Ground state of 23 particles with the Coulomb repulsion 1/r on a cone

23 identical classical particles lie on the cone z = 2ρ, ρ ≤ 1 (ρ is the distance from the z axis). Each of the 253 pairs adds v = 1/r, with r the straight-line distance. Enclose the lowest energy E₀ over all configurations.

Bounds, including the cost of any other n, are rounded outwards (lower ones down, upper ones up). Gaps come from the printed bounds.

The tangent in r² at r = 1.81 gives v ≥ 0.82872 − 0.084321r² (rounded outwards). All points lie in a ball of squared radius 1.5625, so Σ_pairs r² ≤ 826.5625, and E₀ ≥ 139.9. A regular 23-gon at ρ = 1 has the distances 0.272, 0.54, 0.797, 1.039, 1.262, 1.462, 1.634, 1.776, 1.885, 1.958, 1.995. Unrounded, they give v = 3.67, 1.85, 1.26, 0.962, 0.792, 0.684, 0.612, 0.563, 0.531, 0.511, 0.501, so E₀ ≤ 274.6.

The best of 600 numerical descents (point group Cs), with its particles grouped by place on the meridian, and with distances and energies from the unrounded positions:
particles | ρ | z | azimuths φ (°) | nearest r | Σv within
1 | 0 | 0 | – | 0.346 | 0
1 | 0.155 | 0.31 | 25 | 0.346 | 0
2 | 0.312 | 0.624 | 142 269 | 0.513 | 1.787
1 | 0.509 | 1.019 | 25 | 0.701 | 0
4 | 0.64 to 0.65 | 1.27 to 1.3 | 91 168 242 319 | 0.7 to 0.75 | 6.249
14 | 1 | 2 | 0 25 50 76 102 128 153 179 205 231 257 283 308 334 | 0.44 to 0.45 | 86.226
Pairs between rows add 118.262. The total, verified and rounded up, gives E₀ ≤ 212.524.

Let K(x, x′) = Σ_m K_m(s, s′) cos m(φ − φ′), s being the place on the meridian. If each K_m is a positive semidefinite form in a few functions of s, then Σ_ij K, with i = j included, is a sum of squares. Subtracting it and sharing the one-body terms among the pairs gives E₀ ≥ 253 min [v − 2K(x, x′) + W(x) + W(x′)] with W = −K(x, x)/22. With functions adapted to the trial configuration above, a semidefinite program picks K at sampled positions, and the minimum is then bounded rigorously on small cells that cover all positions. Its dual, the relaxed optimum, is a pair distribution that no configuration need have. The table gives its (uncertified) particle count and mean z in zones cut midway between the rows above. Gaps are relative to 23a|v′(a)| = 51.6, with a = 0.446 the median nearest distance.
functions for m = 0, 1, … | relaxed optimum | lower bound | gap | seconds
5 2 1 1 | 1.89 at ≈0, 0.03 at 0.37, 2.73 at 0.68, 0.35 at 1.05, 1.56 at 1.2, 16.44 at 2 | 190.8 | 42% | 5.9
6 4 3 2 1 | 2.19 at ≈0, 0.21 at 0.42, 2.26 at 0.7, 1.46 at 1.08, 1.07 at 1.38, 15.81 at 2 | 200.9 | 23% | 7.4
8 6 5 4 3 2 1 1 1 | 1.56 at ≈0, 0.17 at 0.35, 2.19 at 0.55, 2.24 at 1.07, 2.67 at 1.35, 14.17 at 2 | 210.19 | 4.5% | 8.7
11 9 8 7 6 5 4 3 2 1 1 1 | 1.08 at ≈0, 1.14 at 0.35, 2.11 at 0.67, 0.95 at 1.06, 3.94 at 1.31, 13.78 at 2 | 212.154 | 0.72% | 25
13 12 11 10 9 8 6 6 5 4 3 3 2 1 1 1 | 1 at ≈0, 1.04 at 0.32, 2.44 at 0.68, 0.44 at 1, 4.36 at 1.3, 13.72 at 2 | 212.275 | 0.48% | 37

A harmonic costs nothing on a thin ring where its own sum vanishes. On the trial's largest row, the unrounded angles give Σ_ij cos m(φ − φ′) = 0.004, 0.003, 0.002, 0.0008, 0.0009, 1×10⁻⁵, 5×10⁻⁷, 1×10⁻⁵, 0.003, 0.003, 0.02, 0.09, 0.66, 194.18 for m = 1 to 14. Most of the best kernel's gap of 0.249 is lost in passing from sampled positions to whole cells.

The number n of particles with z < 1.625 is 9 in the trial and 9.28 in the best kernel's relaxed optimum. Once n is fixed, pairs with two, one or no particles there can have separate minima. For n = 9 a new kernel gives 36 × 0.828171 + 126 × 0.836584 + 91 × 0.848663 ≥ 212.452. One more kernel is made for n = 0 to 8 together and one for n = 10 to 23 together (96 s in all), and each n takes the best bound from any kernel, the earlier ones included:
n | E, at least
0 to 6 | 214.153
7 | 213.595
8 | 212.978
9 | 212.452
10 | 212.606
11 | 213.166
12 to 23 | 213.698
Every ground state thus has n = 9, and any other n costs at least 0.082 more. In all, 212.452 ≤ E₀ ≤ 212.524, a gap of 0.14% against the tangent's 141%.